Is there a gap in a qutrit chain with the moves 01 ↔ 22 and 02 ↔ 11 ↔ 20?

Each site of an infinite chain has the states |0⟩, |1⟩, |2⟩, and H = Σhᵢ, where hᵢ acts on 2 consecutive sites as P₁ + P₂, with orthogonal projectors on
P₁: 2|01⟩ − |22⟩
P₂: 3|02⟩ − |11⟩ − |20⟩
Bound Δ, the infimum of the positive spectrum over all finite defects and domain walls between zero-energy states.

All bounds are rounded outwards (lower ones down, upper ones up). The percentage width comes from the printed bounds, as does the percentage after “at least”, which is rounded down.

Up to period 3, the repeating patterns on which no term acts are 0 and 12.

Upper bounds. H maps a finite defect in such patterns only to other shapes and positions of it, and any positive level among these is at least Δ (z is the Bloch phase per step, tried at ±1). A search of hundreds of defects for low levels gave this example:
- …000 1 1212… reaches more than 1000 shapes. Keeping 3, 10, 40, 200, 1000 of them, always adding the narrowest neighbour (widths up to 2, 4, 5, 6, 8), and minimizing ⟨H²⟩/⟨H⟩, which ignores zero modes, gives Δ ≤ 0.276, 0.270, 0.268, 0.266, 0.266, the last at z = 1.

On 3 sites, h₁+h₂ splits the strings on which it acts into connected classes:
001 010 022 112 202 211 220: [[44,0,−22,0,0,0,0], [0,44,0,0,0,0,−22], [−22,0,56,−15,−15,0,0], [0,0,−15,5,5,0,0], [0,0,−15,5,50,−15,−15], [0,0,0,0,−15,5,5], [0,−22,0,0,−15,5,16]]/55, characteristic polynomial x³(3025x⁴ − 12100x³ + 17375x² − 10550x + 2259), eigenvalues 0 (×3), 0.506, 0.890, 1.11, 1.49
002 011 020 110 200 221: [[45,−15,−15,0,0,0], [−15,49,5,0,0,−22], [−15,5,50,−15,−15,0], [0,0,−15,5,5,0], [0,0,−15,5,5,0], [0,−22,0,0,0,11]]/55, characteristic polynomial x³(x − 1)(605x² − 1210x + 516), eigenvalues 0 (×3), (55 − √445)/55, 1, (55 + √445)/55
012 021 102 111 120 201 222: [[44,0,0,0,0,0,−22], [0,45,0,−15,0,−15,0], [0,0,45,−15,−15,0,0], [0,−15,−15,10,5,5,0], [0,0,−15,5,5,0,0], [0,−15,0,5,0,49,−22], [−22,0,0,0,0,−22,22]]/55, characteristic polynomial x³(55x² − 94x + 38)(55x² − 126x + 70), eigenvalues 0 (×3), (47 − √119)/55, (63 − √119)/55, (47 + √119)/55, (63 + √119)/55
101 122: [[4,−2], [−2,1]]/5, eigenvalues 0, 1

A short certificate, checked exactly, is M = {h₁,h₂} + ΣᵢΣ_P aᵢ(P) Pᵢ ≥ 0, where h = ΣP:
projector | a₁, a₂ | 1 − Σa
P₁ | 0.3, 0.6 | 0.1
P₂ | 0.5, 0.4 | 0.1
The anticommutators have total weight 1 at distance 1, as in H², and farther terms commute and have products ≥ 0. So the translates of M add up to at most H² − 0.1H, and Δ ≥ 0.1.

Lower bounds. Let εₘ be the least nonzero level of m consecutive terms with open ends. Terms more than 1 apart commute, so their products are ≥ 0, and ‖h‖ ≤ 1. Squaring the block and adding its translates, as Knabe did, then gives Δ ≥ (mεₘ − 1)/(m − 1). Gosset and Mozgunov's weights j(m + 1 − j) on the terms give (35/32)(ε₅ − 1/7) at m = 5. More flexibly, a semidefinite program makes Σᵢⱼhᵢhⱼ/(m − |i − j|) − γΣhᵢ/m + Y⊗1 − 1⊗Y ≥ 0 on the block, where Y acts on the excited states of m − 1 terms, within each class of strings that they connect. Over all translates Y cancels and only distant products are missing, so H² ≥ γH and Δ ≥ γ.
m | largest matrix | εₘ ≥ | in the class of | Knabe | Gosset–Mozgunov | unknowns in Y | γ | seconds
2 | 7 | 0.5060 | 001 | 0.012 | 0.012 | 2 | 0.107 | 0.02
3 | 27 | 0.4115 | 0002 | 0.117 | 0.154 | 27 | 0.214 | 0.03
4 | 78 | 0.3581 | 00002 | 0.144 | 0.188 | 426 | 0.249 | 0.3
5 | 243 | 0.3225 | 000002 | 0.153 | 0.196 | 5431 | 0.254 | 35

What mattered at m = 4. Each version of that inequality is limited by a worst block state (uncertified), whose products at distance 0, 1, … add up to about the best γ, in units of its energy. With Y = 0 it has 16, 39, 34, 11% of its energy on successive terms, whereas Y forces equal shares.
version | % of its energy in the leading parts of h | products by distance | γ
Y = 0 | P₂: 67, P₁: 33 | 1.000, −0.860, 0.007, 0.0002 | 0.147
no products beyond distance 1 | P₂: 66, P₁: 34 | 1.000, −0.809 | 0.191
full | P₂: 65, P₁: 35 | 1.000, −0.766, 0.014, 0.002 | 0.249

So 0.254 ≤ Δ ≤ 0.266, a width of 4.5% of the upper bound. The level ε₅ exceeds Δ by at least 21%.